When do the charges 1 and −4 bind the state (0,2,1)?

An electron in ℝ³ has H = −½Δ − 1/r_A + 4/r_B in atomic units, with A and B fixed R apart. In ξ = (r_A+r_B)/R and η = (r_B−r_A)/R, that state has axial angular momentum m = 1, no node in ξ and 2 nodes in η. We enclose the critical distance R* beyond which its energy E is negative.

Bounds are rounded outwards (lower ones down, upper ones up). Gaps and percentages come from the printed bounds, and the last table's shares are rounded down.

Far apart it is A's n = 4 parabolic state with n₁ = 0 and n₂ = 2, and E ≈ −1/32 + 4/R + 48/R², whose first two terms cancel at R = 128. By scaling, a level once bound stays so as R grows. At zero energy, 2r_Ar_B·H splits into X = −∂(ξ²−1)∂ + 1/(ξ²−1) + 3Rξ and Y = −∂(1−η²)∂ + 1/(1−η²) − 5Rη. The state is bound exactly when X's lowest eigenvalue α and Y's third β have α + β < 0.
Put κ² = 6R and x = κ(ξ−1). Expand in Laguerre functions, f = √x e^(−x/2) Σ cₖLₖ⁽¹⁾(x), whose squared norms go as the binomials C(k+1,1). X is the diagonal κ(2k+2) + κ²/2 + ¼, plus D†D with D = x d/dx + ½, minus 0.5κ/(x+2κ). D†D is a sum of squares, Σ ¼C(k+1,1)[k·cₖ₋₁ − (k+2)cₖ₊₁]². The last term is −1/4 plus more squares, since f²x/(x+2κ) is the minimum of (f−d)² + xd²/(2κ) over a second series d with coefficients dₖ. On series Σ (2l+1)uₗPₗ⁽¹⁾(η) of associated Legendre functions, Y has the form Σ C(l+1,2)[(2l+1)(l²+l−5R)uₗ² + 5R(l+2)(uₗ−uₗ₊₁)²]. Dropping squares lowers every eigenvalue, setting coefficients to zero raises it, and the negative pivots of Gaussian elimination count a form's negative eigenvalues. Forms are shown rounded, but their pivots come from the exact ones.

Take κ = 25, so R = 625/6, and drop the squares that reach k ≥ 2 or l ≥ 14. X − 350 leaves a tail ≥ 112 and
12.5c₀² + 125c₁² + 0.25(2c₁)² + 0.25(c₀ − d₀)² + 0.5(c₁ − d₁)² + 0.01(d₀ − d₁)²,
with the pivots 0.260 (d₀), 12.5 (c₀), 0.510 (d₁), 126 (c₁), so α ≥ 350. Y + 350 leaves a tail ≥ 39.1 and this matrix:
l | diagonal | to l+1 | pivot
1 | 1056 | −1563 | 1056
2 | 5340 | −6250 | 3028
3 | 15204 | −15625 | 2304
4 | 33300 | −31250 | −72671
5 | 62700 | −54688 | 76138
6 | 107016 | −87500 | 67736
7 | 170520 | −131250 | 57489
8 | 258264 | −187500 | −41387
9 | 376200 | −257813 | 1.23×10⁶
10 | 531300 | −343750 | 477070
11 | 731676 | −446875 | 483989
12 | 986700 | −568750 | 574093
13 | 596187 | – | 32730
With 2 negative pivots, β ≥ −350, so R* ≥ 625/6.

Take κ = 33, so R = 181.5, and zero the coefficients with k ≥ 2 or l ≥ 14. X − 615 leaves the form
−4.5c₀² + 123c₁² + 0.25(2c₁)² + 0.5c₀² + 0.75(2c₁)² + 0.25(c₀ − d₀)² + 0.5(c₁ − d₁)² + 0.007576(d₀ − d₁)² + 0.02273d₁²,
with the pivots 0.258 (d₀), −3.99 (c₀), 0.530 (d₁), 127 (c₁), so α < 615. Y + 615 leaves this matrix:
l | diagonal | to l+1 | pivot
1 | 1851 | −2723 | 1851
2 | 9315 | −10890 | 5311
3 | 26334 | −27225 | 4003
4 | 57150 | −54450 | −128006
5 | 106425 | −95288 | 129586
6 | 179361 | −152460 | 109294
7 | 281820 | −228690 | 69146
8 | 420444 | −326700 | −335916
9 | 602775 | −449213 | 920512
10 | 837375 | −598950 | 618158
11 | 1133946 | −778635 | 553607
12 | 1503450 | −990990 | 408319
13 | 1958229 | – | −446905
With 3 negative pivots, β < −615, so R* < 181.5.

With R tuned, longer cuts close in on R*:
Laguerre terms | Legendre terms | R* ≥ | R* < | gap/R* | time
2 | 4 | 35.6 | none | – | 5 ms
2 | 7 | 61.8 | none | – | 6 ms
2 | 10 | 89 | 1378 | 932% | 7 ms
2 | 13 | 118 | 168 | 36% | 7 ms
2 | 16 | 133.3 | 140.3 | 5.1% | 8 ms
2 | 19 | 137.74 | 138.42 | 0.49% | 8 ms
3 | 22 | 138.3681 | 138.3695 | 0.0010% | 10 ms
3 | 25 | 138.36902 | 138.36920 | 0.00013% | 10 ms
4 | 25 | 138.36903 | 138.36920 | 0.00012% | 10 ms
The estimate 128 was 7.5% too small.

Past 138, separation at E < 0 encloses the energy:
R | E | share of −1/32, at least | large-R series
150 | [−0.00441, −0.00255] | 8.1% | −0.00245
180 | [−0.00759, −0.00758] | 24% | −0.00755
220 | [−0.0121, −0.0120] | 38% | −0.0121
280 | [−0.0164, −0.0163] | 52% | −0.0164
420 | [−0.0215, −0.0214] | 68% | −0.0215
690 | [−0.0254, −0.0253] | 80% | −0.0254